The mixture A₅B₄ in a three-dimensional trap, with Gaussian forces

Five bosons A of mass 2 and four bosons B of mass 1 move in ℝ³, each with p²/2m + ½mx² (ħ = ω = 1). A pair at distance r has V = 0.2 exp(−r²) for AA, V = 0.2 exp(−r²) for AB and V = 0.2 exp(−r²) for BB. E is the ground-state energy.

Bounds, including those on the pairs' levels, are rounded outwards (lower ones down, upper ones up). The gap and its percentage come from the printed numbers.

The total mass is 10 + 4 = 14. Post's identity makes H − 3/2 a sum of pair terms ½wp² + ½kr² + V, with k = mm′/14 and w = (m + m′)²/(14mm′). Bazley's projection certifies their levels.
pair | number | k | w | √(wk) | first order | level ≥
AA | 10 | 2/7 | 2/7 | 0.2857 | 0.4286 + 0.0707 | 0.4953
AB | 20 | 1/7 | 9/28 | 0.21429 | 0.3214 + 0.0506 | 0.3679
BB | 6 | 1/14 | 2/7 | 0.14286 | 0.2143 + 0.0385 | 0.2481
So E ≥ 1.5 + 10 × 0.4953 + 20 × 0.3679 + 6 × 0.2481 = 15.2996.

The internal kinetic energy of A₅ and B₄ can be reshared, since any normalized mix of pᵢ − P/N, pⱼ − P′/N′ and two species' relative momentum is conjugate to r, with P and P′ their total momenta. A share s from N bosons of total mass M gives like pairs w = 4s/M, and n unlike pairs √w = Σ√(s(N − 1)²/Mn) + √((M + M′)²/14MM′n). A gives 0.72 (was 5/7) to AA and 0.28 (was 2/7) to AB; B gives 0.72 (was 5/7) to AB and 0.28 (was 2/7) to BB (0.23 s to optimize).
pair | w, rounded down | √(wk) | first order | level ≥
AA | 0.72 × 2/5 ≥ 0.28800 | 0.28685 | 0.4303 + 0.0705 | 0.4968
AB | [√(0.28 × 2/25) + √(0.72 × 9/80) + √(7/400)]² ≥ 0.32098 | 0.2141 | 0.3212 + 0.0506 | 0.3677
BB | 0.28 × 1 ≥ 0.28000 | 0.1414 | 0.2121 + 0.0389 | 0.2463
Now E ≥ 1.5 + 10 × 0.4968 + 20 × 0.3677 + 6 × 0.2463 = 15.2998.

From above take exp(−½Σar²), with a = 0.254 for AA, 0.125 for AB and 0.0605 for BB. A pair has ⟨r²⟩ = (3/2)R and ⟨exp(−r²)⟩ = (1 + R)^(−3/2), where R is its resistance in a network of conductances a. Modes within A have stiffness 5 × 0.254 + 4 × 0.125 = 1.77 and within B have stiffness 5 × 0.125 + 4 × 0.0605 = 0.867. Energies are rounded up.
pair | R | (3/4)a(1/m + 1/m′) | (3/4)kR | ⟨V⟩ | all such pairs
AA | 2/1.77 ≈ 1.129944 | 0.19050 | 0.24214 | 0.06434 | 4.96980
AB | (4/5)/1.77 + (3/4)/0.867 + 1/2.500 ≈ 1.717 | 0.14063 | 0.18397 | 0.04466 | 7.38520
BB | 2/0.867 ≈ 2.3068 | 0.09075 | 0.12358 | 0.03326 | 1.48554
With the centre of mass, E ≤ 15.3406.

So 15.2998 ≤ E ≤ 15.3406. The gap 0.0408 is 2.3% of the trial state's Σ|⟨V⟩| = 1.74, and resharing gained little. Gaussians of the unrounded widths overshoot the reshared levels by totals of 0.0084 for AA, 0.0227 for AB and 0.0094 for BB, leaving 0.0003 for the trial state's extra kinetic energy and rounding.

Changing only AB gives:
V for AB | A's share to AB | Post | reshared | upper
−0.2 exp(−r²) | 0.41 | 13.269 | 13.359 | 13.402
0.1 exp(−r²) | 0.31 | 14.853 | 14.859 | 14.885
0.4 exp(−r²) | 0.24 | 16.077 | 16.087 | 16.202